Mean-field theory and entanglement in the transverse-field Ising model on an open chain of six sites

Each site has a spin ½ with Pauli matrices X, Y, Z, and a string is a product of these. Is the lowest energy of a product of single-site states also a lower bound on the lowest eigenvalue E₀?
  (a) H = 3Z₁Z₂ + 3Z₂Z₃ + 3Z₃Z₄ + 3Z₄Z₅ + 3Z₅Z₆ − 5X₁ − 5X₂ − 5X₃ − 5X₄ − 5X₅ − 5X₆
  (b) H = 4Z₁Z₂ + 4Z₂Z₃ + 4Z₃Z₄ + 4Z₄Z₅ + 4Z₅Z₆ − 5X₁ − 5X₂ − 5X₃ − 5X₄ − 5X₅ − 5X₆

Bounds are rounded outwards (lower ones down, upper ones up). Percentages come from the rounded numbers as printed.

(a) Such a product, with Bloch vectors (xᵢ, yᵢ, zᵢ), has the energy E = 3z₁z₂ + 3z₂z₃ + 3z₃z₄ + 3z₄z₅ + 3z₅z₆ − 5x₁ − 5x₂ − 5x₃ − 5x₄ − 5x₅ − 5x₆. Each vector has length at most 1, so with one Lagrange multiplier for each site,
  L = 6(x₁² + z₁²) + 6(x₂² + z₂²) + 6(x₃² + z₃²) + 6(x₄² + z₄²) + 6(x₅² + z₅²) + 6(x₆² + z₆²) ≤ 36,
and completing the squares gives
  2E + L + 25 = (3/2)(2z₁ + z₂)² + (3/2)(z₅ + 2z₆)² + (1/2)(3z₂ + 2z₃)² + (1/2)(2z₄ + 3z₅)² + (1/4)(4z₃ + 3z₄)² + (7/4)z₄² + (1/6)(6x₁ − 5)² + (1/6)(6x₂ − 5)² + (1/6)(6x₃ − 5)² + (1/6)(6x₄ − 5)² + (1/6)(6x₅ − 5)² + (1/6)(6x₆ − 5)².
So every product of single-site states, and every mixture of them, has E ≥ −(36 + 25)/2 = −61/2 = −30.5.

Now allow entanglement, and start from the state with X₁ = X₂ = X₃ = X₄ = X₅ = X₆ = 1. With c = cos θ and s = sin θ, U = exp(iθG/2) has U†PU = cP + i·sPG if P anticommutes with G. Apply U in turn for
  G = Y₂Z₃, c₁ = 24/25, s₁ = −7/25
  G = Y₁Z₂, c₂ = 24/25, s₂ = −7/25
  G = Z₃Y₄, c₃ = 24/25, s₃ = −7/25
  G = Z₄Y₅, c₄ = 24/25, s₄ = −7/25
Only products of the fixed strings have nonzero means in the starting state, so ⟨Z₁Z₂⟩ = s₂ = −7/25, ⟨Z₂Z₃⟩ = s₁ = −7/25, ⟨Z₃Z₄⟩ = s₃ = −7/25, ⟨Z₄Z₅⟩ = s₄ = −7/25, ⟨Z₅Z₆⟩ = 0, ⟨X₁⟩ = c₂ = 24/25, ⟨X₂⟩ = c₁c₂ = 576/625, ⟨X₃⟩ = c₁c₃ = 576/625, ⟨X₄⟩ = c₃c₄ = 576/625, ⟨X₅⟩ = c₄ = 24/25, ⟨X₆⟩ = 1. This gives ⟨H⟩ = 3·(−7/25) + 3·(−7/25) + 3·(−7/25) + 3·(−7/25) − 5·(24/25) − 5·(576/625) − 5·(576/625) − 5·(576/625) − 5·(24/25) − 5 = −31.784. That is 4.2% deeper than the bound on products. So mean-field theory gives no lower bound, and every ground state is entangled.

On any set of mutually anticommuting strings P, Σ⟨P⟩² ≤ 1, because the operator Σ⟨P⟩P has the mean Σ⟨P⟩² and squares to that same number. These inequalities can be added with weights. The weighted sets
  5 × {Z₁Z₂, X₁}
  1 × {Z₁Z₂, X₂}
  4 × {Z₂Z₃, X₂}
  2 × {Z₂Z₃, X₃}
  3 × {Z₃Z₄, X₃}
  3 × {Z₃Z₄, X₄}
  2 × {Z₄Z₅, X₄}
  4 × {Z₄Z₅, X₅}
  1 × {Z₅Z₆, X₅}
  5 × {Z₅Z₆, X₆}
add up to 6⟨Z₁Z₂⟩² + 6⟨Z₂Z₃⟩² + 6⟨Z₃Z₄⟩² + 6⟨Z₄Z₅⟩² + 6⟨Z₅Z₆⟩² + 5⟨X₁⟩² + 5⟨X₂⟩² + 5⟨X₃⟩² + 5⟨X₄⟩² + 5⟨X₅⟩² + 5⟨X₆⟩² ≤ 30. By Cauchy–Schwarz, with each squared coupling divided by its coefficient in that sum,
  ⟨H⟩² ≤ 30·(9/6 + 9/6 + 9/6 + 9/6 + 9/6 + 25/5 + 25/5 + 25/5 + 25/5 + 25/5 + 25/5) = 1125,
so all states have ⟨H⟩ ≥ −15√5 ≥ −33.5411.

Hence −33.5411 ≤ E₀ ≤ −31.784, a gap of 5.5% of the trial energy's depth below the spectrum's mean (at 0). Numerically (uncertified) E₀ ≈ −32.2811, so the lower bound has 72% of the slack.

(b) Here E = 4z₁z₂ + 4z₂z₃ + 4z₃z₄ + 4z₄z₅ + 4z₅z₆ − 5x₁ − 5x₂ − 5x₃ − 5x₄ − 5x₅ − 5x₆. With
  L = 6(x₁² + z₁²) + 8(x₂² + z₂²) + 8(x₃² + z₃²) + 8(x₄² + z₄²) + 8(x₅² + z₅²) + 6(x₆² + z₆²) ≤ 44,
we have
  2E + L + 125/6 = (2/3)(3z₁ + 2z₂)² + (2/3)(2z₅ + 3z₆)² + (1/3)(4z₂ + 3z₃)² + (1/3)(3z₄ + 4z₅)² + (1/5)(5z₃ + 4z₄)² + (9/5)z₄² + (1/6)(6x₁ − 5)² + (1/6)(6x₆ − 5)² + (1/8)(8x₂ − 5)² + (1/8)(8x₃ − 5)² + (1/8)(8x₄ − 5)² + (1/8)(8x₅ − 5)².
So every product of single-site states has E ≥ −(44 + 125/6)/2 = −389/12 ≥ −32.4167.

Now allow entanglement, and start from the state with X₁ = X₂ = X₃ = X₄ = X₅ = X₆ = 1. Apply U in turn for
  G = Y₂Z₃, c₁ = 12/13, s₁ = −5/13
  G = Y₁Z₂, c₂ = 12/13, s₂ = −5/13
  G = Z₃Y₄, c₃ = 12/13, s₃ = −5/13
  G = Z₄Y₅, c₄ = 12/13, s₄ = −5/13
Then ⟨Z₁Z₂⟩ = s₂ = −5/13, ⟨Z₂Z₃⟩ = s₁ = −5/13, ⟨Z₃Z₄⟩ = s₃ = −5/13, ⟨Z₄Z₅⟩ = s₄ = −5/13, ⟨Z₅Z₆⟩ = 0, ⟨X₁⟩ = c₂ = 12/13, ⟨X₂⟩ = c₁c₂ = 144/169, ⟨X₃⟩ = c₁c₃ = 144/169, ⟨X₄⟩ = c₃c₄ = 144/169, ⟨X₅⟩ = c₄ = 12/13, ⟨X₆⟩ = 1. This gives ⟨H⟩ = 4·(−5/13) + 4·(−5/13) + 4·(−5/13) + 4·(−5/13) − 5·(12/13) − 5·(144/169) − 5·(144/169) − 5·(144/169) − 5·(12/13) − 5 = −5605/169 ≤ −33.1656. That is 2.3% deeper than the bound on products, so the ground state is entangled.

The weighted sets
  5 × {Z₁Z₂, X₁}
  1 × {Z₁Z₂, X₂}
  4 × {Z₂Z₃, X₂}
  2 × {Z₂Z₃, X₃}
  3 × {Z₃Z₄, X₃}
  3 × {Z₃Z₄, X₄}
  2 × {Z₄Z₅, X₄}
  4 × {Z₄Z₅, X₅}
  1 × {Z₅Z₆, X₅}
  5 × {Z₅Z₆, X₆}
add up to 6⟨Z₁Z₂⟩² + 6⟨Z₂Z₃⟩² + 6⟨Z₃Z₄⟩² + 6⟨Z₄Z₅⟩² + 6⟨Z₅Z₆⟩² + 5⟨X₁⟩² + 5⟨X₂⟩² + 5⟨X₃⟩² + 5⟨X₄⟩² + 5⟨X₅⟩² + 5⟨X₆⟩² ≤ 30. By Cauchy–Schwarz,
  ⟨H⟩² ≤ 30·(16/6 + 16/6 + 16/6 + 16/6 + 16/6 + 25/5 + 25/5 + 25/5 + 25/5 + 25/5 + 25/5) = 1300,
so all states have ⟨H⟩ ≥ −10√13 ≥ −36.0556.

Hence −36.0556 ≤ E₀ ≤ −33.1656, a gap of 8.7% of the trial energy's depth below the spectrum's mean (at 0). Numerically E₀ ≈ −34.0982, so the lower bound has 68% of the slack.